Weighted cluster bounds for the Hubbard model with exchange on a two-dimensional net with triangles, hexagons and three sites per cell at n = 1

Spin-½ electrons move on an infinite two-dimensional lattice with sites A, B and C in each cell. Each cell's bonds, with the far end's cell offset in brackets, are of three types:
  α: A–B, B–A(1,0)
  β: A–C, C–A(1,1)
  γ: A–A(1,1)
Coordination numbers are 6 for A, and 2 for B and C.

  H = Σ_bonds [−t T_ij + J S_i·S_j] + Σ_sites U d_i,

with T_ij = Σ_σ (c†_iσ c_jσ + h.c.), n_i = n_i↑ + n_i↓, d_i = n_i↑ n_i↓ and S_i the spin at i. Here t = 1, J = 0.5 and U = 3. There is n = 1 electron per site, and e is the ground-state energy per site. How well do clusters of 2 to 8 sites bound e from below?

Bounds are rounded outwards (lower ones down, upper ones up), and levels are rounded down unless marked “about”. Unless stated otherwise, gaps and percentages come from the printed numbers.

Single bonds. Sharing each site's terms equally among its bonds writes H − μ Σ n_i, with μ = 1.5, as a sum of two-site operators h.
  α, 2 per cell (1 = A, 2 = B): h = −T_12 + 0.5 S_1·S_2 + 0.5 d_1 + 1.5 d_2 − 0.25 n_1 − 0.75 n_2. With N = 0 to 4 electrons the lowest levels are 0, −0.5 − 0.25√17 ≥ −1.5308, −0.6875 − 0.0625√1145 ≥ −2.8024, −0.5 − 0.25√17 ≥ −1.5308 and 0.
  β, 2 per cell (1 = A, 2 = C): the same h as α.
  γ, 1 per cell (1 = A, 2 = A): h = −T_12 + 0.5 S_1·S_2 + 0.5(d_1 + d_2) − 0.25(n_1 + n_2). The levels are 0, −1.25, −0.4375 − 0.0625√1073 ≥ −2.4848, −1.25 and 0.
A cell has ⟨Σ n_i⟩ = 3, so e ≥ [2 × (−2.8024) + 2 × (−2.8024) − 2.4848 + 1.5 × 3]/3 = −3.0648.

Upper bounds come from trial states. Uncorrelated sites, filled at random so as to minimize just the on-site terms, have energy 0. A Hartree–Fock state (local spins up to 0.35, a net spin of 0.17 per site) gives e ≤ −0.8674. Separate strips holding 9/10 of the bonds, in matrix-product states of bond dimension 120, give e ≤ −0.8834. A gap is the distance from a lower bound to −0.8834, relative to the energy 0.8834 gained over the uncorrelated sites.

Anderson's clusters. Averaging a ground state over the lattice's symmetries keeps its energy and gives equivalent terms equal means. So if a cluster operator h has the same total coefficient, for each type of term, as one cell of H − μ Σ n_i, then 3e − 3μ = ⟨h⟩, which is at least the lowest level λ of h over all sectors of particle number and Sᶻ. Each bound has its own best μ, and a cluster's means refer to a mixture of the lowest states of h with the right density. Several clusters (I, II, …) may share h, and then their λ add. In equal sharing, each of them counts once for every symmetric copy that it has per cell. The table gives the lower bound on e when each total is shared equally, and when the shares are optimized. Sites are named by position, so B10 is site B of cell (1,0).
row | sites | shape | bonds | largest sector | equal weights | optimized | gap | seconds
(a) | A00 C00 A11; A00 B00 C00 | triangle; path | 2β 1γ; 1α 1β | 9 | −2.0524 | −1.9514 | 121% | 0.2
(b) | A00 C00 A11; A00 B00 A10 | triangle; path | 2β 1γ; 2α | 9 | −1.7007 | −1.5879 | 80% | 0.1
(c) | A00 B00 C00 A11 | triangle, one dangling site | 1α 2β 1γ | 36 | −1.8111 | −1.5329 | 74% | 0.1
(d) | A00 B00 C00 A11 B11 | triangle, two dangling sites | 2α 2β 1γ | 100 | −1.5187 | −1.5187 | 72% | <0.1
(e) | A00 B00 C00 A10 A11 | triangle, two dangling sites | 2α 2β 1γ | 100 | −1.5148 | −1.4131 | 60% | 0.2
(f) | A00 C00 B01 A11 C11 A22 | two triangles, one dangling site | 1α 4β 2γ | 400 | −1.7615 | −1.3588 | 54% | 0.5
(g) | A00 C00 B01 A11 B11 C11 A22 | two triangles, two dangling sites | 2α 4β 2γ | 1225 | −1.3941 | −1.0749 | 22% | 1
(h) | A00 B00 C00 A10 C10 A11 B11 A21 | two triangles, 6-ring | 4α 4β 2γ | 4900 | −1.3372 | −1.3372 | 51% | 2
(i) | A00 C00 A01 B01 A11 B11 C11 A22 | two triangles, three dangling sites | 3α 4β 2γ | 4900 | −1.4456 | −1.0403 | 18% | 13
With equal weights (c), (f) and (i) each lose to some smaller cluster. Optimized, (g) with 7 sites beats every equal-weight row. At equal size, optimized (i) beats (h) despite having fewer bonds.

Number the sites as listed, from 1. Row (a) has bonds β 12 23, γ 13 in I and α 12, β 13 in II. Its optimized weights, at μ = 1.44, round to
  h on I = −1.39(T_12 + T_23)/2 − T_13 + 1.07(S_1·S_2 + S_2·S_3)/2 + 0.5 S_1·S_3 + 2.12(d_1 + d_3)/2 + 3.01 d_2 − 1.64(n_1 + n_3)/2 − 1.43 n_2.
  h on II = −2 T_12 − 0.61 T_13 + S_1·S_2 − 0.07 S_1·S_3 + 0.88 d_1 + 3 d_2 − 0.01 d_3 + 0.2 n_1 − 1.44 n_2 − 0.01 n_3.
With 0, 1, 2, … electrons the lowest levels are about 0.00, −2.63, −5.127, −5.129, −4.47, −2.95, −1.01 on I; 0.00, −2.82, −5.043, −5.045, −5.046, −2.01, 1.37 on II. The proved minima give e ≥ [−5.1294 − 5.0461 + 1.44 × 3]/3 ≥ −1.9519. A separate certificate, not shown, has less rounded coefficients, and its own minima over all particle numbers give −1.9514.

Row (e) has bonds α 12 24, β 13 35, γ 15. Its optimized weights, at μ = 2.31, round to
  h = −1.35 T_12 − 0.65 T_24 − 1.3 T_13 − 0.7 T_35 − T_15 + 0.69 S_1·S_2 + 0.31 S_2·S_4 + 0.6 S_1·S_3 + 0.4 S_3·S_5 + 0.5 S_1·S_5 + 2.55 d_1 + 0.11 d_4 + 0.34 d_5 + 3 d_2 + 3 d_3 − 1.36 n_1 − 0.28 n_4 − 0.67 n_5 − 2.31 n_2 − 2.31 n_3.
The levels are about 0.00, −4.10, −7.91, −9.99, −11.170, −11.171, −11.166, −10.98, −10.20, −7.79, −4.86. The proved minimum gives e ≥ [−11.1707 + 2.31 × 3]/3 ≥ −1.4136. A separate certificate with less rounded coefficients gives −1.4131.

Row (f) has bonds α 34, β 12 24 45 56, γ 14 46. Its optimized weights, at μ = 1.53, round to
  h = −2 T_34 − 0.32(T_12 + T_56)/2 − 1.68(T_24 + T_45)/2 − (T_14 + T_46)/2 + S_3·S_4 − 0.14(S_1·S_2 + S_5·S_6)/2 + 1.14(S_2·S_4 + S_4·S_5)/2 + 0.5(S_1·S_4 + S_4·S_6)/2 + 0.08(d_1 + d_6)/2 + 2.92 d_4 + 3 d_3 + 3(d_2 + d_5)/2 − 0.05(n_1 + n_6)/2 − 1.48 n_4 − 1.53 n_3 − 1.53(n_2 + n_5)/2.
The levels are about 0.00, −3.83, −7.13, −7.88, −8.616, −8.666, −8.666, −8.657, −8.59, −7.88, −7.15, −3.94, −0.18. The proved minimum gives e ≥ [−8.6663 + 1.53 × 3]/3 ≥ −1.3588.

Row (g) has bonds α 34 45, β 12 24 46 67, γ 14 47. In its certificate, at μ = 1.69, h is the sum over rows of the coefficient times the average of the operators.
operators | equal share | mean at equal shares (uncertified) | optimized coefficient, rounded
T_ij on β bonds, total −2:
  T_12, T_67 | 1/2 | 1.59 | −0.39
  T_24, T_46 | 1/2 | 0.35 | −1.61
d_i on A, total 3:
  d_1, d_7 | 2/3 | 0.11 | 0.1
  d_4 | 1/3 | 0.21 | 2.9
S_i·S_j on β bonds, total 1:
  S_1·S_2, S_6·S_7 | 1/2 | −0.55 | 0.04
  S_2·S_4, S_4·S_6 | 1/2 | −0.01 | 0.96
n_i on A, total −1.69:
  n_1, n_7 | 2/3 | 0.99 | −0.16
  n_4 | 1/3 | 1.02 | −1.53
The terms that leave no choice add −2(T_34 + T_45)/2 − (T_14 + T_47)/2 + 3(d_3 + d_5)/2 + 3(d_2 + d_6)/2 + (S_3·S_4 + S_4·S_5)/2 + 0.5(S_1·S_4 + S_4·S_7)/2 − 1.69(n_3 + n_5)/2 − 1.69(n_2 + n_6)/2.
The levels are about 0.00, −3.16, −5.80, −6.62, −7.39, −8.10, −8.294, −8.294, −8.276, −8.22, −7.71, −7.10, −6.46, −4.08, −1.14. The proved minimum gives e ≥ [−8.2945 + 1.69 × 3]/3 ≥ −1.0749. Equal weights let ⟨T_12⟩ exceed ⟨T_24⟩ by 1.24, and the optimum brings both to about 0.73.

Reweighting (g) gains 0.3192, or 63% of its gap at equal weights. By the unrounded bounds of separate runs, reweighting only S_i·S_j gives 73% of that gain, only T_ij gives 56%, only d_i gives 4% and only n_i gives under 1%. Reweighting all but S_i·S_j gives 92%, all but T_ij gives 80%, all but d_i gives 81% and all but n_i gives 89%.

The gap 0.1915 of (g) splits among the terms of H by the difference of their uncertified means:
term | coefficient per site | mean in the bound | in the best trial state | part of the gap
T_ij on α bonds | −2/3 | 0.933 | 0.659 | 0.183
T_ij on β bonds | −2/3 | 0.731 | 0.819 | −0.059
T_ij on γ bonds | −1/3 | 0.513 | 0.396 | 0.039
d_i on A | 1 | 0.167 | 0.151 | −0.016
d_i on B | 1 | 0.073 | 0.108 | 0.035
d_i on C | 1 | 0.087 | 0.091 | 0.004
S_i·S_j on α bonds | 1/3 | −0.206 | −0.165 | 0.014
S_i·S_j on β bonds | 1/3 | −0.144 | −0.182 | −0.013
S_i·S_j on γ bonds | 1/6 | −0.030 | −0.002 | 0.005

Result: −1.0403 ≤ e ≤ −0.8834, a gap of 18%. The lower bound comes from row (i), by a separate certificate that is not shown. The best mean-field energy found, −0.8674, is too high by 0.0160 to 0.1729.